Raising a lower bound with batches of operators: 5 electrons in 5 orbitals of MnH₄²⁻

MnH₄²⁻, tetrahedral at the metal. We keep 5 electrons in 5 localized ROHF/def2-SVP orbitals of the doublet, and freeze the other 26. Filled in the mean field: 1 = d(Mn), 2 = d′(Mn). Half filled: 3 = dyz(Mn). Empty: 4 = dxy(Mn), 5 = dxz(Mn).

Let a_p and b_p remove an up and a down electron from orbital p, and E_pq = a_p†a_q + b_p†b_q. Then H = Σ h_pq E_pq + ½ Σ (pq|rs) (E_pq E_rs − δ_qr E_ps) is defined by these rounded integrals, with h_pq = h_qp and (pq|rs) = (qp|rs) = (rs|pq). Any others are set to zero. That can drop small repulsion integrals, apart from their mean field, which we add to h. With that and the rounding, this H is only a model of the active space. Energies are in millihartree.
h11 = −3095, h22 = −3074, h33 = −2985, h44 = −3006, h55 = −3006
(11|11) = 845, (11|22) = 765, (11|33) = 748, (11|44) = 787, (11|55) = 787, (22|22) = 832, (22|33) = 778, (22|44) = 763, (22|55) = 762, (33|33) = 791, (33|44) = 745, (33|55) = 745, (44|44) = 818, (44|55) = 757, (55|55) = 818
(12|12) = 37, (13|13) = 36, (14|14) = 22, (15|15) = 22, (23|23) = 17, (24|24) = 31, (25|25) = 32, (34|34) = 31, (35|35) = 31, (45|45) = 32
(44|12) = 16, (55|12) = −16
(13|45) = −16, (14|24) = −8, (14|35) = 8, (15|25) = 8, (15|34) = 8, (24|35) = −14, (25|34) = 14

E₀ is the lowest energy of this finite-basis H for 5 electrons with total spin 1/2. ⟨H⟩ is linear in the moments γ_pq = ⟨E_pq⟩ and Γ(pq|rs) = ⟨E_pq E_rs⟩ − δ_qr γ_ps, the spin-free one- and two-electron reduced density matrices (RDMs). As H is real, we can take the state to be real, with γ_pq = γ_qp and Γ(pq|rs) = Γ(rs|pq) = Γ(qp|sr). Minimizing ⟨H⟩ over all values of the moments that meet a chosen set of necessary conditions is a semidefinite program, and gives a lower bound (the variational 2-RDM method, or bootstrap).

Our operators are the excitations E_pq, the triplet excitations M_pq = √6 b_p†a_q, the singlet pairs S_pq = b_q a_p + b_p a_q, the triplet pairs T_pq = √6 a_q a_p, the hole pairs S† and T†, and c_p = √2 a_p and c†. The square roots only clear fractions. Averaging a state over all directions of its spin leaves γ and Γ unchanged, so we always do so, for trial states too. Then γ and Γ determine the averages of our operators' products, through ⟨a_p†a_q⟩ = γ_pq/2, ⟨a_p†b_r†b_s a_q⟩ = [2Γ(pq|rs) + Γ(ps|rq)]/6 and ⟨a_p†a_r†a_s a_q⟩ = [Γ(pq|rs) − Γ(ps|rq)]/6, and the same with a and b exchanged.

The N-representability conditions that we impose are:
- Sum rules, two for the number of electrons and one for the total spin: Σ γ_pp = 5, Σ_r Γ(pq|rr) = 4γ_pq and Σ Γ(pq|qp) = −4.
- The square O†O has ⟨O†O⟩ ≥ 0 for every real combination O of the operators in a chosen basis, so that their moment matrix ⟨A†B⟩ is positive semidefinite. It has a block for each type of operator, and the constant 1 counts as type E. Complete blocks give the P (S, T), Q (S†, T†) and G (E, M) conditions.

For a cubic operator O, the three-body terms cancel in the anticommutator {O†, O} = O†O + OO†, which we take as its square. So ⟨{O†, O}⟩ ≥ 0 is one more condition on the same moments (Erdahl). Cubic operators in the basis get blocks of their own, with entries ⟨{A†, B}⟩. The blocks Ec and Ma hold the products E_pq c_r (spin 1/2) and M_pq a_r (spin 3/2), and if complete they give the T2 condition. Sc and Ta hold S_pq c_r (spin 1/2) and T_pq a_r (spin 3/2), and give T1. Not all are independent, as S_pq c_r + S_qr c_p + S_rp c_q = 0.

This H is small enough to diagonalize, so we do that first. To make a trial state, we take the main kets of the exact lowest state, and optimize and round their amplitudes. This trial state, which we don't normalize, gives an upper bound. In its kets, pq creates the singlet pair a_p†b_q† + a_q†b_p†, pp creates a_p†b_p†, and a lone p creates a_p†.
ψ = 50|11 22 3⟩ − 7|11 55 3⟩ − 6|11 44 3⟩ + 5|11 24 5⟩ − 5|11 25 4⟩ − 5|22 44 3⟩ − 4|22 55 3⟩ + 3|44 55 3⟩ − 2|24 33 5⟩ + 2|33 45 1⟩
Its energy is U ≈ −7681.375, and its correlation energy, counted from its first ket, is 20. The orbitals hold 1.96, 1.87, 0.95, 0.11 and 0.11 electrons. By the gap we mean U minus the lower bound, and by a gain or loss a rise or fall of the lower bound. We also use E₀ to judge our progress and decide when to stop.

We start with every linear and quadratic operator in the basis. The bound is then −7709.58.

For a large molecule, one solve for each operator is too slow, so here we add batches of up to 7. A candidate is an operator or small group that would give its block a negative eigenvalue at the minimizer, and its square is that of the lowest eigenvector. In each round we shortlist up to 80 candidates, by cheap estimates that use ψ. Choices are made before rounding, and ties or very near ties are broken arbitrarily. Gains, losses and computed bounds follow from the rounded gaps, so a very small gain or loss shows as zero. Moments, matrix entries, weights and other diagnostics are each rounded from unrounded values, so they can disagree in the last digits, or show as zero when small. Numbers are computed in floating point unless they are called proved. Proved bounds are rounded outwards, and the windows between them come from the printed numbers, as do percentages. By the minimizer we mean the optimal moments, taken near their analytic centre if they aren't unique.

If a square averages to −v at the minimizer, forcing it up to zero should raise the bound by about kv²/2, where k is its stiffness. A new operator often gains more than that, since it allows other squares too. One extra solve gives the stiffness of every square: 1/k = gᵀ(∇²Φ)⁻¹g, where g is the gradient of that average with respect to the independent moments, and Φ = −μ Σ log det is the interior-point solver's barrier, summed over the blocks and scalar inequalities, at the central path's point with μ = gap/200.

Candidates can overlap, if they push the minimizer the same way. With C_ij = g_iᵀ(∇²Φ)⁻¹g_j, the overlap of two is C_ij/√(C_ii C_jj), and a batch's joint estimate is the maximum of w·v − wᵀCw/2 over weights w ≥ 0. We fill batches in several ways: by violation per operator, by estimate per operator, by whatever adds most to the joint estimate per operator, and by estimate within each of the two most promising blocks, if that gives a full batch that is new. To offset the factors √6, we divide the violations in blocks Ma and Ta by 1.5 before comparing them. We then solve again for each batch and keep the best. The gains of single candidates and pairs are shown only for comparison, and the pairs are mostly those with the lowest and highest overlaps.

The dual solution is a certificate: it writes ⟨H⟩ as the bound plus nonnegative terms, such as weighted squares. A term's slack is its value in ψ, so the slacks add up to the gap and show where the bound, or ψ, falls short. In a tight certificate, an operator's square can therefore have a large weight only if the operator nearly annihilates ψ. A certificate's split into squares isn't unique, so squares that we quote in different places can come from different splits.

Round 1. The gap is 28.20.
Terms with most slack, taking at most one from each block: the square of E11 + 0.72 E55 + 0.64 E44 − 2.17 + … with weight 37 has 6; the square of S11† + 0.81 S22† + 0.65 S33† + 0.42 S55† + … with weight 5.9 has 2.4; the square of S44 + S55 + 0.57 S33 + 0.5 S22 + … with weight 4.9 has 2.1.
The candidates in any of the batches:
add | lowest eigenvector of the enlarged matrix | eigenvalue −v | eigenvector's square in ψ | k | kv²/2 | gain
M11a3 | M11a3 | −0.075 | 0.0086 | 4.2 | 0.01 | 0.03
M11a4, M21a4, M41a2 | 0.9 M21a4 − 0.4 M11a4 − 0.2 M41a2 | −0.50 | 0.13 | 7.2 | 0.90 | 1.25
M11a5, M21a5, M51a2 | 0.9 M21a5 + 0.4 M11a5 − 0.2 M51a2 | −0.52 | 0.13 | 7.2 | 1.0 | 1.36
M21a4, M41a2 | M21a4 − 0.2 M41a2 | −0.41 | 0.13 | 6.4 | 0.54 | 0.78
S22c1, S55c1 | S55c1 + 0.2 S22c1 | −0.59 | 0.10 | 3.7 | 0.64 | 0.82
S33c2 | S33c2 | −0.52 | 0.23 | 3.5 | 0.47 | 0.65
S33c2, S35c4 | S33c2 − 0.3 S35c4 | −0.78 | 0.060 | 4.4 | 1.3 | 1.34
S44c1, S44c2 | 0.9 S44c1 + 0.5 S44c2 | −0.25 | 0.16 | 6.0 | 0.19 | 0.27
S44c1, S55c1 | 0.7 S55c1 − 0.7 S44c1 | −0.77 | 0.006 | 2.0 | 0.59 | 0.89
S44c2, S55c2 | 0.7 S55c2 − 0.7 S44c2 | −0.39 | 0.002 | 1.1 | 0.08 | 0.22
S45c1 | S45c1 | −0.12 | 0.014 | 7.1 | 0.05 | 0.12
T12a3, T14a5 | 0.9 T14a5 − 0.3 T12a3 | −0.38 | 0.053 | 13 | 0.94 | 1.38
Some pairs of them:
one | other | overlap | gain from both
S33c2 | S44c2, S55c2 | 0.60 | 0.78
S44c1, S44c2 | T12a3, T14a5 | −0.15 | 1.88
S44c1, S55c1 | S44c2, S55c2 | 0.76 | 1.33
S44c2, S55c2 | S45c1 | −0.28 | 0.41
The batches:
filled by | candidates | sum of estimates | joint estimate | gain
most violated | S33c2; S44c1, S55c1; S44c2, S55c2; M21a4, M41a2 | 1.68 | 1.2 | 2.15
highest estimates | S33c2, S35c4; T12a3, T14a5; M11a5, M21a5, M51a2 | 3.24 | 2.5 | 2.44
best joint estimate | S33c2, S35c4; T12a3, T14a5; S44c1, S55c1; S45c1 | 2.88 | 3.0 | 3.55
block Sc only | S33c2, S35c4; S22c1, S55c1; S44c1, S44c2; S45c1 | 2.18 | 1.8 | 2.94
block Ma only | M11a5, M21a5, M51a2; M11a4, M21a4, M41a2; M11a3 | 1.91 | 1.7 | 2.27
We keep S33c2, S35c4, S44c1, S45c1, S55c1, T12a3 and T14a5. To see why S33c2 and S35c4 go together, note that (S33c2)†|11 24 5⟩ = 2 (S35c4)†|11 22 3⟩ and (S33c2)†|11 25 4⟩ = −2 (S35c4)†|11 22 3⟩. In ψ, |11 24 5⟩, |11 25 4⟩ and |11 22 3⟩ have amplitudes 5, −5 and 50, so they cancel in the adjoint of S33c2 − 0.4 S35c4. Its square averages to 0.086 in ψ, against 0.23 for S33c2 alone. The new certificate has S35c4 in the square of S44c1 − 0.99 S55c1 − 0.84 S33c2 + 0.28 S35c4, with weight 1.0.

Round 2. The gap is 24.65.
The off-diagonal moments that lower the minimizer's energy most, relative to ψ, are Γ(13|13) = −0.27 (−0.02 in ψ; coefficient 36 in ⟨H⟩, counting every term with this moment), Γ(25|52) = −0.25 (0.01 in ψ; coefficient 32 in ⟨H⟩) and Γ(34|43) = −0.29 (−0.03 in ψ; coefficient 31 in ⟨H⟩).
The candidates in any of the batches:
add | eigenvector | −v | in ψ | k | kv²/2 | gain
E12c3 | E12c3 | −0.19 | 0.20 | 8.0 | 0.14 | 0.20
M11a4, M21a4, M22a4, M41a2 | 0.7 M21a4 + 0.6 M22a4 − 0.3 M11a4 − 0.2 M41a2 | −0.39 | 0.13 | 4.9 | 0.37 | 0.40
M12a3, M31a2, M53a5 | 0.9 M12a3 − 0.3 M53a5 + 0.2 M31a2 | −0.26 | 0.40 | 5.0 | 0.17 | 0.16
S11c2 | 0.9 S33c2 − 0.3 S55c1 − 0.2 S35c4 + 0.2 S11c2 + … | −0.18 | 0.26 | 7.5 | 0.12 | 0.20
S11c3 | S45c1 − 0.2 S11c3 | −0.17 | 0.20 | 14 | 0.20 | 0.35
S11c5, S13c4, S33c5, S44c5 | 0.7 S11c5 + 0.5 S33c5 − 0.4 S13c4 + 0.2 S44c5 | −0.61 | 0.25 | 7.4 | 1.4 | 1.79
S22c1 | 0.6 S44c1 + 0.6 S55c1 − 0.3 S33c2 + 0.3 S22c1 + … | −0.29 | 0.24 | 4.4 | 0.19 | 0.19
S34c5 | 0.8 S33c2 + 0.4 S55c1 + 0.3 S34c5 − 0.2 S44c1 + … | −0.10 | 0.065 | 10 | 0.05 | 0.13
S44c2 | 0.7 S44c1 + 0.5 S44c2 − 0.4 S55c1 + 0.3 S33c2 + … | −0.16 | 0.063 | 7.0 | 0.09 | 0.22
S55c2 | 0.7 S33c2 − 0.5 S55c1 + 0.4 S55c2 + 0.2 S44c1 + … | −0.18 | 0.088 | 5.4 | 0.09 | 0.11
T23a4 | T23a4 | −0.077 | 0.11 | 10 | 0.03 | 0.02
Some pairs of them:
one | other | overlap | gain from both
M12a3, M31a2, M53a5 | S22c1 | 0.47 | 0.30
S11c2 | S11c3 | 0.07 | 0.60
S11c2 | S22c1 | 0.53 | 0.34
S55c2 | T23a4 | −0.29 | 0.16
The batches:
filled by | candidates | sum of estimates | joint estimate | gain
most violated | S22c1; E12c3; S11c2; S55c2; S11c3; S44c2; S34c5 | 0.88 | 1.1 | 3.62
highest estimates | S11c5, S13c4, S33c5, S44c5; S11c3; S22c1; E12c3 | 1.93 | 1.5 | 2.40
best joint estimate | S11c5, S13c4, S33c5, S44c5; T23a4; S44c2; S55c2 | 1.61 | 2.0 | 2.80
block Sc only | S11c5, S13c4, S33c5, S44c5; S11c3; S22c1; S11c2 | 1.91 | 1.4 | 2.21
block Ma only | M11a4, M21a4, M22a4, M41a2; M12a3, M31a2, M53a5 | 0.54 | 0.48 | 0.53
We keep E12c3, S11c2, S11c3, S22c1, S34c5, S44c2 and S55c2.

Round 3. The gap is 21.03.
Slack in each block or other part of the certificate, leaving out any that rounds to zero: E 12.7, M 0.7, S 1.7, S† 2.3, T† 0.3, Ec 0.8, Sc 2.2, Ta 0.3.
Terms with most slack: the square of E13 − 0.64 E54 − 0.59 E45 + 0.39 E31 + … with weight 16 has 3.3; the square of S11† + 0.89 S22† + 0.59 S33† + 0.4 S55† + … with weight 7.7 has 2.3; the square of S44 + 0.97 S55 + 0.49 S22 + 0.41 S11 + … with weight 2.7 has 1.1.
The candidates in any of the batches:
add | eigenvector | −v | in ψ | k | kv²/2 | gain
E13c2, E14c5, E44c3, E55c3 | 0.7 E12c3 − 0.6 E13c2 + 0.3 E44c3 − 0.3 E55c3 + … | −0.38 | 0.26 | 18 | 1.3 | 2.88
E15c4 | E12c3 + 0.1 E15c4 | −0.059 | 0.19 | 88 | 0.15 | 0.24
E21c3 | 0.9 E12c3 − 0.4 E21c3 | −0.10 | 0.13 | 25 | 0.13 | 0.33
E54c2 | 0.9 E12c3 + 0.3 E54c2 | −0.039 | 0.19 | 80 | 0.06 | 0.15
S11c4, S13c5, S33c4, S55c4 | 0.7 S11c4 − 0.6 S13c5 + 0.3 S33c4 + 0.2 S55c4 | −0.57 | 0.28 | 15 | 2.4 | 3.07
S11c4, S13c5, S55c4 | 0.8 S11c4 − 0.6 S13c5 + 0.2 S55c4 | −0.47 | 0.31 | 12 | 1.3 | 1.42
S11c5, S13c4, S44c5 | 0.8 S11c5 − 0.6 S13c4 + 0.2 S44c5 | −0.44 | 0.30 | 11 | 1.1 | 1.20
S33c1 | 0.6 S44c1 + 0.5 S55c1 + 0.3 S44c2 + 0.2 S33c1 + … | −0.12 | 0.27 | 39 | 0.28 | 0.54
Some pairs of them:
one | other | overlap | gain from both
E15c4 | E21c3 | 0.45 | 0.58
E15c4 | E54c2 | 0.71 | 0.46
E21c3 | S33c1 | −0.24 | 0.89
S11c4, S13c5, S33c4, S55c4 | S33c1 | −0.04 | 3.74
The batches:
filled by | candidates | sum of estimates | joint estimate | gain
most violated | S11c4, S13c5, S55c4; S11c5, S13c4, S44c5; S33c1 | 2.68 | 2.7 | 3.31
highest estimates | S11c4, S13c5, S33c4, S55c4; S11c5, S13c4, S44c5 | 3.5 | 4.4 | 4.53
best joint estimate | S11c4, S13c5, S33c4, S55c4; S11c5, S13c4, S44c5 | 3.5 | 4.4 | 4.53
block Ec only | E13c2, E14c5, E44c3, E55c3; E15c4; E21c3; E54c2 | 1.64 | 1.4 | 3.41
We keep S11c4, S11c5, S13c4, S13c5, S33c4, S44c5 and S55c4.

Round 4. The gap is 16.50.
Off the diagonal, the energy is lowered most by Γ(13|31) = −1.07 (−0.93 in ψ; coefficient 36 in ⟨H⟩), Γ(34|34) = −0.16 (0.00 in ψ; coefficient 31 in ⟨H⟩) and Γ(12|55) = 0.14 (0.00 in ψ; coefficient −32 in ⟨H⟩).
The candidates in any of the batches:
add | eigenvector | −v | in ψ | k | kv²/2 | gain
E14c5 | E12c3 − 0.2 E14c5 | −0.064 | 0.20 | 130 | 0.27 | 0.24
E15c4, E44c3, E55c3 | 0.9 E12c3 − 0.3 E55c3 + 0.3 E44c3 + 0.1 E15c4 | −0.21 | 0.19 | 110 | 2.4 | 1.86
E43c4 | E12c3 − 0.2 E43c4 | −0.021 | 0.20 | 170 | 0.04 | 0.08
E45c2 | E12c3 + 0.3 E45c2 | −0.041 | 0.19 | 130 | 0.11 | 0.15
E54c2 | E12c3 + 0.3 E54c2 | −0.038 | 0.19 | 130 | 0.09 | 0.14
S12c4 | 0.6 S11c4 + 0.6 S12c4 − 0.5 S13c5 + 0.1 S55c4 + … | −0.11 | 0.17 | 20 | 0.12 | 0.25
S12c4, S22c4 | 0.6 S11c4 + 0.6 S12c4 − 0.4 S13c5 + 0.3 S22c4 + … | −0.22 | 0.18 | 20 | 0.48 | 0.82
S12c5 | 0.7 S11c5 − 0.6 S12c5 − 0.4 S13c4 + 0.1 S44c5 | −0.17 | 0.22 | 19 | 0.27 | 0.40
S12c5, S22c5, S33c5 | 0.6 S11c5 − 0.5 S12c5 − 0.4 S13c4 + 0.3 S22c5 + … | −0.30 | 0.21 | 19 | 0.86 | 1.21
S15c2 | 0.7 S11c5 − 0.6 S13c4 + 0.5 S15c2 + 0.1 S44c5 | −0.088 | 0.23 | 20 | 0.08 | 0.13
S22c4 | 0.7 S13c5 − 0.6 S11c4 − 0.3 S33c4 − 0.2 S22c4 + … | −0.060 | 0.20 | 92 | 0.17 | 0.40
S23c5 | 0.6 S13c5 − 0.6 S23c5 − 0.5 S11c4 − 0.2 S33c4 + … | −0.079 | 0.14 | 12 | 0.04 | 0.05
S33c1 | 0.6 S44c1 + 0.5 S55c1 + 0.3 S35c4 + 0.2 S33c1 + … | −0.18 | 0.27 | 27 | 0.44 | 0.78
S33c5 | 0.7 S11c5 − 0.7 S13c4 + 0.2 S33c5 + 0.2 S44c5 | −0.063 | 0.24 | 56 | 0.11 | 0.22
S34c2 | 0.6 S11c5 − 0.5 S13c4 + 0.5 S34c2 + 0.2 S44c5 | −0.10 | 0.21 | 28 | 0.14 | 0.26
S35c2 | 0.6 S13c5 − 0.6 S11c4 + 0.4 S35c2 − 0.3 S33c4 + … | −0.092 | 0.20 | 44 | 0.19 | 0.36
S44c3 | S45c1 − 0.2 S44c3 − 0.07 S11c3 | −0.054 | 0.12 | 150 | 0.22 | 0.29
S55c3 | S45c1 − 0.2 S55c3 − 0.06 S11c3 | −0.045 | 0.10 | 160 | 0.16 | 0.24
Some pairs of them:
one | other | overlap | gain from both
E14c5 | E43c4 | 0.69 | 0.34
E43c4 | E54c2 | 0.73 | 0.23
S22c4 | S35c2 | 0.01 | 0.80
S23c5 | S34c2 | −0.45 | 0.57
The batches:
filled by | candidates | sum of estimates | joint estimate | gain
most violated | S33c1; S12c5; S12c4; S34c2; S35c2; S15c2; S23c5 | 1.28 | 1.6 | 2.54
highest estimates | E15c4, E44c3, E55c3; S33c1; S12c5, S22c5, S33c5 | 3.70 | 3.6 | 3.05
best joint estimate | E15c4, E44c3, E55c3; S22c4; S33c1; S55c3; S33c5 | 3.28 | 4.0 | 3.17
block Ec only | E15c4, E44c3, E55c3; E14c5; E45c2; E54c2; E43c4 | 2.91 | 2.4 | 2.48
block Sc only | S33c1; S12c5, S22c5, S33c5; S12c4, S22c4; S44c3 | 2.00 | 2.1 | 2.84
We keep E15c4, E44c3, E55c3, S22c4, S33c1, S33c5 and S55c3.

Round 5. The gap is 13.33.
The candidates in any of the batches:
add | eigenvector | −v | in ψ | k | kv²/2 | gain
E13c2, E45c2 | 0.7 E12c3 − 0.5 E13c2 + 0.4 E45c2 + 0.2 E44c3 + … | −0.16 | 0.22 | 16 | 0.20 | 0.32
E13c2, E45c2, E54c2 | 0.6 E12c3 − 0.5 E13c2 + 0.4 E45c2 + 0.3 E54c2 + … | −0.21 | 0.23 | 20 | 0.44 | 0.75
E13c2, E54c2 | 0.7 E12c3 − 0.4 E13c2 + 0.4 E54c2 + 0.3 E44c3 + … | −0.13 | 0.22 | 16 | 0.14 | 0.22
E14c5 | 0.9 E12c3 + 0.3 E44c3 − 0.3 E55c3 − 0.1 E14c5 + … | −0.024 | 0.19 | 620 | 0.18 | 0.22
E45c1 | 0.8 E12c3 + 0.4 E44c3 − 0.3 E55c3 − 0.3 E45c1 + … | −0.053 | 0.17 | 280 | 0.39 | 0.55
E51c4 | 0.9 E12c3 + 0.3 E44c3 − 0.3 E55c3 + 0.3 E51c4 + … | −0.014 | 0.18 | 260 | 0.03 | 0.08
E54c1 | 0.8 E12c3 + 0.4 E44c3 − 0.3 E55c3 + 0.2 E54c1 + … | −0.0094 | 0.18 | 660 | 0.03 | 0.08
S12c4 | 0.7 S12c4 + 0.6 S22c4 + 0.1 S55c4 + 0.1 S11c4 + … | −0.22 | 0.082 | 3.5 | 0.08 | 0.14
S12c4, S14c2 | 0.6 S12c4 + 0.6 S22c4 − 0.5 S14c2 + 0.1 S55c4 + … | −0.40 | 0.054 | 2.3 | 0.18 | 0.30
S12c5 | 0.7 S11c5 − 0.6 S12c5 − 0.4 S13c4 + 0.2 S44c5 + … | −0.13 | 0.21 | 7.0 | 0.06 | 0.02
S14c2 | 0.7 S22c4 − 0.7 S14c2 + 0.2 S33c4 − 0.2 S11c4 + … | −0.12 | 0.077 | 2.1 | 0.02 | 0.07
S15c3 | 0.6 S15c3 + 0.5 S33c4 + 0.5 S22c4 − 0.3 S13c5 + … | −0.12 | 0.12 | 4.9 | 0.04 | 0.14
S22c5, S25c1, S34c2 | 0.6 S34c2 + 0.4 S22c5 + 0.4 S11c5 − 0.3 S13c4 + … | −0.18 | 0.17 | 15 | 0.24 | 0.31
S23c5 | 0.7 S13c5 − 0.6 S11c4 − 0.3 S33c4 − 0.1 S23c5 + … | −0.013 | 0.17 | 88 | 0.01 | 0.02
S35c2 | 0.5 S22c4 − 0.5 S35c2 − 0.4 S13c5 + 0.4 S33c4 + … | −0.12 | 0.17 | 13 | 0.09 | 0.26
S44c3 | S45c1 − 0.1 S44c3 − 0.1 S55c3 − 0.04 S11c3 | −0.036 | 0.092 | 220 | 0.14 | 0.22
Some pairs of them:
one | other | overlap | gain from both
E13c2, E45c2, E54c2 | S44c3 | −0.08 | 0.90
E13c2, E54c2 | E45c1 | −0.38 | 0.81
E14c5 | E54c1 | 0.52 | 0.40
S12c4 | S14c2 | 0.63 | 0.30
The batches:
filled by | candidates | sum of estimates | joint estimate | gain
most violated | S12c4; S12c5; S35c2; S14c2; S15c3; E13c2, E45c2 | 0.49 | 0.34 | 1.63
highest estimates | E45c1; E14c5; E13c2, E45c2, E54c2; S44c3; S35c2 | 1.24 | 1.2 | 1.89
best joint estimate | E45c1; E13c2, E54c2; S22c5, S25c1, S34c2; S23c5 | 0.78 | 1.3 | 1.50
block Ec only | E45c1; E14c5; E13c2, E45c2, E54c2; E54c1; E51c4 | 1.07 | 1.1 | 2.58
block Sc only | S44c3; S35c2; S12c4, S14c2; S22c5, S25c1, S34c2 | 0.65 | 0.67 | 2.12
We keep E13c2, E14c5, E45c1, E45c2, E51c4, E54c1 and E54c2.

Round 6. The gap is 10.75.
Slack by part: E 2.8, M 0.4, S 0.2, S† 0.6, Ec 2.4, Sc 4.0, Ta 0.4.
Terms with most slack: the square of E12c3 + 0.45 E54c1 − 0.43 E45c1 + 0.38 E45c2 + … with weight 7.6 has 2.3; the square of E24 − 0.85 E35 − 0.69 E14 − 0.45 E53 + … with weight 12 has 1.5; the square of S13c5 − 0.9 S11c4 − 0.35 S33c4 − 0.24 S22c4 + … with weight 3.9 has 1.2.
Off the diagonal, the energy is lowered most by Γ(24|35) = 0.41 (0.27 in ψ; coefficient −28 in ⟨H⟩), Γ(24|53) = 0.09 (−0.04 in ψ; coefficient −28 in ⟨H⟩), Γ(25|52) = −0.09 (0.01 in ψ; coefficient 32 in ⟨H⟩) and Γ(15|51) = −0.24 (−0.09 in ψ; coefficient 22 in ⟨H⟩).
The candidates in any of the batches:
add | eigenvector | −v | in ψ | k | kv²/2 | gain
E21c3 | 0.7 E12c3 + 0.3 E54c1 + 0.3 E54c2 − 0.1 E21c3 + … | −0.0061 | 0.13 | 170 | <0.01 | 0.02
E23c1 | 0.7 E12c3 + 0.6 E13c2 + 0.3 E23c1 + 0.2 E54c1 + … | −0.017 | 0.074 | 44 | 0.01 | 0.03
E24c5 | 0.6 E13c2 − 0.5 E54c2 − 0.3 E54c1 + 0.07 E24c5 + … | −0.014 | 0.13 | 180 | 0.02 | 0.10
E25c4 | 0.6 E13c2 − 0.5 E54c2 − 0.4 E54c1 + 0.09 E25c4 + … | −0.018 | 0.13 | 170 | 0.03 | 0.12
E31c2 | 0.7 E13c2 − 0.6 E54c2 − 0.3 E54c1 + 0.1 E31c2 + … | −0.016 | 0.15 | 130 | 0.02 | 0.05
E41c5 | 0.5 E45c1 − 0.4 E12c3 + 0.4 E41c5 + 0.3 E13c2 + … | −0.063 | 0.12 | 74 | 0.15 | 0.51
E42c5 | 0.6 E12c3 + 0.4 E45c2 − 0.3 E45c1 + 0.1 E42c5 + … | −0.0083 | 0.15 | 260 | 0.01 | 0.06
S12c4 | 0.7 S11c4 + 0.6 S12c4 − 0.4 S13c5 + 0.2 S33c4 + … | −0.084 | 0.19 | 7.3 | 0.03 | 0.04
S13c2, S15c4 | 0.9 S15c4 − 0.4 S45c1 − 0.2 S13c2 + 0.04 S55c3 + … | −0.19 | 0.041 | 5.2 | 0.09 | 0.19
S15c2, S23c4, S34c2 | 0.6 S34c2 − 0.6 S23c4 − 0.5 S15c2 + 0.2 S11c5 + … | −0.28 | 0.069 | 3.8 | 0.15 | 0.37
S15c3 | 0.8 S15c3 − 0.4 S13c5 + 0.3 S11c4 + 0.3 S33c4 + … | −0.18 | 0.094 | 6.9 | 0.11 | 0.20
S15c4 | 0.8 S15c4 − 0.6 S45c1 + 0.04 S55c3 + 0.03 S11c3 | −0.11 | 0.057 | 5.1 | 0.03 | 0.09
S22c5, S34c2 | 0.7 S34c2 + 0.4 S11c5 − 0.4 S13c4 + 0.4 S22c5 + … | −0.15 | 0.15 | 14 | 0.16 | 0.32
S23c5 | 0.7 S23c5 + 0.7 S22c4 − 0.2 S13c5 + 0.1 S33c4 + … | −0.086 | 0.094 | 4.6 | 0.02 | 0.02
S24c3 | 0.7 S11c5 − 0.7 S13c4 + 0.3 S33c5 − 0.2 S24c3 + … | −0.026 | 0.18 | 100 | 0.03 | 0.06
S35c1 | 0.8 S13c5 + 0.5 S35c1 − 0.3 S11c4 − 0.2 S22c4 + … | −0.084 | 0.056 | 39 | 0.14 | 0.20
S35c2 | 0.7 S22c4 − 0.5 S35c2 − 0.3 S13c5 + 0.3 S11c4 + … | −0.10 | 0.14 | 8.9 | 0.04 | 0.23
S44c3 | S45c1 − 0.07 S44c3 − 0.06 S55c3 − 0.06 S11c3 | −0.017 | 0.046 | 260 | 0.04 | 0.08
Some pairs of them:
one | other | overlap | gain from both
E25c4 | E31c2 | 0.82 | 0.19
S15c2, S23c4, S34c2 | S35c2 | −0.16 | 0.69
S15c3 | S35c1 | 0.98 | 0.20
S15c4 | S22c5, S34c2 | 0.08 | 0.38
The batches:
filled by | candidates | sum of estimates | joint estimate | gain
most violated | S15c3; S15c4; S35c2; S15c2, S23c4, S34c2; S23c5 | 0.35 | 0.27 | 0.95
highest estimates | E41c5; S35c1; S15c3; S22c5, S34c2; S13c2, S15c4 | 0.65 | 0.31 | 0.76
best joint estimate | E41c5; S22c5, S34c2; S44c3; S24c3; S12c4; S35c1 | 0.55 | 0.47 | 1.01
block Sc only | S35c1; S15c3; S22c5, S34c2; S13c2, S15c4; S35c2 | 0.54 | 0.31 | 1.15
block Ec only | E41c5; E25c4; E24c5; E31c2; E42c5; E23c1; E21c3 | 0.24 | 0.16 | 1.21
We keep E21c3, E23c1, E24c5, E25c4, E31c2, E41c5 and E42c5.

Round 7. The gap is 9.54.
The candidates in any of the batches:
add | eigenvector | −v | in ψ | k | kv²/2 | gain
E11c3 | 0.6 E13c2 − 0.5 E54c2 − 0.4 E45c2 + 0.001 E11c3 + … | −0.0000087 | 0.088 | 700 | <0.01 | 0.00
E22c3 | 0.7 E12c3 + 0.3 E54c1 − 0.3 E45c1 + 0.016 E22c3 + … | −0.0013 | 0.13 | 1000 | <0.01 | 0.00
E32c1 | 0.8 E12c3 + 0.3 E44c3 + 0.2 E54c1 − 0.07 E32c1 + … | −0.0059 | 0.13 | 620 | 0.01 | 0.06
E34c4 | 0.6 E12c3 + 0.4 E54c1 − 0.3 E45c1 − 0.04 E34c4 + … | −0.0014 | 0.12 | 1500 | <0.01 | 0.02
E35c5 | 0.5 E13c2 + 0.4 E45c1 − 0.3 E12c3 − 0.1 E35c5 + … | −0.0054 | 0.11 | 560 | 0.01 | 0.05
E43c4 | 0.5 E45c2 − 0.4 E13c2 + 0.4 E54c2 − 0.4 E43c4 + … | −0.045 | 0.071 | 63 | 0.06 | 0.15
E52c4 | 0.6 E12c3 + 0.4 E13c2 − 0.4 E54c2 + 0.2 E52c4 + … | −0.011 | 0.10 | 47 | <0.01 | 0.03
E53c5 | 0.5 E13c2 − 0.5 E54c2 − 0.4 E45c2 − 0.3 E53c5 + … | −0.043 | 0.077 | 83 | 0.08 | 0.18
S12c3, S14c5 | 0.9 S14c5 − 0.4 S45c1 − 0.2 S12c3 + 0.06 S11c3 + … | −0.063 | 0.052 | 6.3 | 0.01 | 0.02
S12c4 | 0.8 S22c4 + 0.6 S12c4 + 0.2 S11c4 + 0.2 S55c4 + … | −0.078 | 0.10 | 2.8 | 0.01 | 0.02
S12c5 | 0.7 S11c5 − 0.5 S13c4 − 0.4 S12c5 + 0.3 S33c5 + … | −0.046 | 0.18 | 12 | 0.01 | 0.00
S14c2 | 0.6 S11c4 − 0.5 S13c5 + 0.3 S22c4 − 0.3 S14c2 + … | −0.023 | 0.20 | 70 | 0.02 | 0.03
S15c2 | 0.6 S11c5 − 0.6 S13c4 + 0.4 S15c2 + 0.3 S33c5 + … | −0.077 | 0.18 | 23 | 0.07 | 0.05
S22c5, S34c2 | 0.6 S34c2 + 0.5 S11c5 + 0.4 S22c5 − 0.4 S13c4 + … | −0.14 | 0.15 | 18 | 0.18 | 0.43
S24c3 | 0.7 S11c5 − 0.6 S13c4 + 0.3 S33c5 − 0.2 S24c3 + … | −0.032 | 0.18 | 74 | 0.04 | 0.08
S25c3 | 0.6 S11c4 − 0.5 S13c5 + 0.4 S22c4 + 0.4 S25c3 + … | −0.078 | 0.20 | 37 | 0.11 | 0.22
S34c2 | 0.6 S11c5 − 0.6 S13c4 + 0.4 S34c2 + 0.3 S33c5 + … | −0.069 | 0.15 | 34 | 0.08 | 0.19
S35c1 | 0.7 S13c5 − 0.5 S11c4 − 0.3 S33c4 + 0.2 S35c1 + … | −0.0083 | 0.13 | 110 | <0.01 | 0.01
S35c2 | 0.5 S35c2 − 0.5 S11c4 − 0.5 S22c4 + 0.4 S13c5 + … | −0.14 | 0.16 | 22 | 0.22 | 0.52
Some pairs of them:
one | other | overlap | gain from both
E22c3 | E34c4 | 0.77 | 0.02
E35c5 | E52c4 | 0.08 | 0.07
S12c5 | S14c2 | −0.43 | 0.10
S12c5 | S15c2 | 0.73 | 0.07
The batches:
filled by | candidates | sum of estimates | joint estimate | gain
most violated | S35c2; S25c3; S12c4; S15c2; S22c5, S34c2; S12c5 | 0.60 | 0.45 | 1.28
highest estimates | S35c2; S25c3; S22c5, S34c2; E53c5; S15c2; E43c4 | 0.72 | 0.45 | 1.11
best joint estimate | S35c2; S34c2; S15c2; S35c1; S12c3, S14c5; E11c3 | 0.38 | 0.54 | 1.09
block Sc only | S35c2; S25c3; S22c5, S34c2; S15c2; S24c3; S14c2 | 0.64 | 0.46 | 1.17
block Ec only | E53c5; E43c4; E32c1; E35c5; E52c4; E34c4; E22c3 | 0.16 | 0.10 | 0.56
We keep S12c4, S12c5, S15c2, S22c5, S25c3, S34c2 and S35c2. The new certificate has S25c3 in the square of S35c2 + 0.74 S25c3 + 0.19 S13c5 − 0.19 S22c4 + …, with weight 1.8, and its cross terms with S25c3 supply 2.7 of the coefficient 17 of Γ(23|32) in ⟨H⟩.

Round 8. The gap is 8.26.
The candidates in any of the batches:
add | eigenvector | −v | in ψ | k | kv²/2 | gain
E43c4 | 0.6 E13c2 − 0.4 E45c2 − 0.4 E54c2 + 0.2 E43c4 + … | −0.0063 | 0.077 | 270 | 0.01 | 0.04
S12c3, S14c5 | S14c5 − 0.2 S12c3 + … | −0.10 | 0.030 | 15 | 0.08 | 0.33
S14c3 | 0.6 S14c3 + 0.5 S11c5 − 0.5 S13c4 + 0.3 S33c5 + … | −0.039 | 0.12 | 21 | 0.02 | 0.09
S15c3 | 0.7 S15c3 − 0.5 S13c5 + 0.3 S11c4 + 0.3 S33c4 + … | −0.065 | 0.087 | 10 | 0.02 | 0.06
S23c4 | 0.7 S23c4 − 0.5 S34c2 + 0.3 S15c2 − 0.3 S22c5 + … | −0.080 | 0.068 | 9.3 | 0.03 | 0.08
S24c3 | 0.8 S34c2 + 0.4 S24c3 − 0.3 S15c2 + 0.2 S22c5 + … | −0.038 | 0.029 | 34 | 0.02 | 0.08
S34c1 | 0.7 S13c4 − 0.4 S11c5 + 0.4 S34c1 − 0.3 S33c5 + … | −0.021 | 0.082 | 92 | 0.02 | 0.09
S35c1 | 0.8 S13c5 + 0.4 S35c1 − 0.3 S11c4 − 0.3 S33c4 + … | −0.032 | 0.051 | 43 | 0.02 | 0.06
S44c3 | S45c1 − 0.04 S44c3 − 0.03 S11c3 + … | −0.0055 | 0.021 | 260 | <0.01 | 0.02
Some pairs of them:
one | other | overlap | gain from both
E43c4 | S12c3, S14c5 | −0.11 | 0.39
S14c3 | S34c1 | 0.98 | 0.09
S23c4 | S24c3 | 0.98 | 0.08
S34c1 | S35c1 | 0.10 | 0.20
The batches:
filled by | candidates | sum of estimates | joint estimate | gain
most violated | S23c4; S15c3; S12c3, S14c5; S14c3; S24c3; S35c1 | 0.19 | 0.10 | 0.43
highest estimates | S12c3, S14c5; S23c4; S24c3; S35c1; S34c1; S15c3 | 0.19 | 0.11 | 0.43
best joint estimate | S12c3, S14c5; S23c4; S15c3; E43c4; S34c1; S44c3 | 0.16 | 0.11 | 0.48
We keep E43c4, S12c3, S14c5, S15c3, S23c4, S34c1 and S44c3.

With 56 operators added, the bound is −7689.16 and the gap is 7.78. We stop here to keep the program small.

To judge what completing one block would gain, we can add up kv²/2 over the negative eigenvectors that it would have at the last minimizer:
block | lowest eigenvalue | Σ kv²/2 | gain
Ec | −0.25 | 2.5 | 2.44
Ma | −0.044 | 0.05 | 0.07
Sc | −0.061 | 0.07 | 0.18
Ta | −0.00010 | <0.01 | 0.00
Completing every cubic block would leave a gap of 5.33.

Call an orbital full if it holds over 1.5 electrons in ψ, empty if under 0.5, and otherwise half-full. This is what the bound loses when a whole class of operators is taken out of the basis, leaving aside the constant and any linear operators:
block | takes electrons from | puts them into | operators | loss
Ec | full, half-full | full | 4 | 3.14
Ec | empty, empty | full | 4 | 1.74
Ec | full, full | half-full | 1 | 0.24
Ec | empty, full | empty | 7 | 2.80
Ec | empty, half-full | empty | 3 | 0.73
Sc | full, full, full | – | 2 | 0.97
Sc | full, full, half-full | – | 2 | 0.24
Sc | empty, full, full | – | 7 | 2.67
Sc | empty, full, half-full | – | 8 | 2.07
Sc | empty, empty, full | – | 6 | 3.88
Sc | full, half-full, half-full | – | 2 | 1.48
Sc | empty, half-full, half-full | – | 2 | 1.48
Sc | empty, empty, half-full | – | 4 | 0.82
Sc | empty, empty, empty | – | 2 | 2.25
Ta | full, full, half-full | – | 1 | 1.40
Ta | empty, empty, full | – | 1 | 1.42

The sum-of-squares certificate for the conditions that we chose, rounded to rational numbers and verified in exact arithmetic, proves E₀ ≥ −7689.16. These are some of its main squares:
weight | operator | slack
10 | T14a5 − 0.31 T12a3 | 0.3
5.2 | E12c3 + 0.76 E54c2 + 0.73 E45c2 + 0.66 E54c1 + … | 1.7
3.5 | S11c4 − 0.79 S35c2 − 0.78 S13c5 + 0.42 S33c4 + … | 1.5
3.1 | S11c5 − 0.97 S13c4 + 0.72 S34c2 + 0.42 S22c5 + … | 1.4
2.7 | S55c1 − 0.81 S33c2 − 0.45 S55c2 − 0.42 S44c1 + … | 0.4
1.8 | S44c1 + 0.72 S33c2 + 0.5 S44c2 + 0.23 S34c5 + … | 0.3
Since S13c4 takes an electron from the nearly empty dxy(Mn), and its adjoint puts an electron into the nearly full d(Mn), both nearly annihilate ψ, and its square averages to only 0.040 there.
Since S55c2 takes an electron from the nearly empty dxz(Mn), and its adjoint puts an electron into the nearly full d′(Mn), both nearly annihilate ψ, and its square averages to only 0.15 there.
Note that (S33c2)†|11 24 5⟩ = −2 (S34c5)†|11 22 3⟩ and (S33c2)†|11 25 4⟩ = 2 (S34c5)†|11 22 3⟩. In ψ, |11 24 5⟩, |11 25 4⟩ and |11 22 3⟩ have amplitudes 5, −5 and 50, so they cancel in the adjoint of S33c2 + 0.4 S34c5. Its square averages to 0.090 in ψ, against 0.23 for S33c2 alone.

With the trial state, we have proved −7689.16 ≤ E₀ ≤ −7681.37, a window of 7.79, or 39% of ψ's correlation energy. Our earlier diagonalization gave E₀ ≈ −7681.68, so the lower bound is off by 7.48 and the upper by 0.31.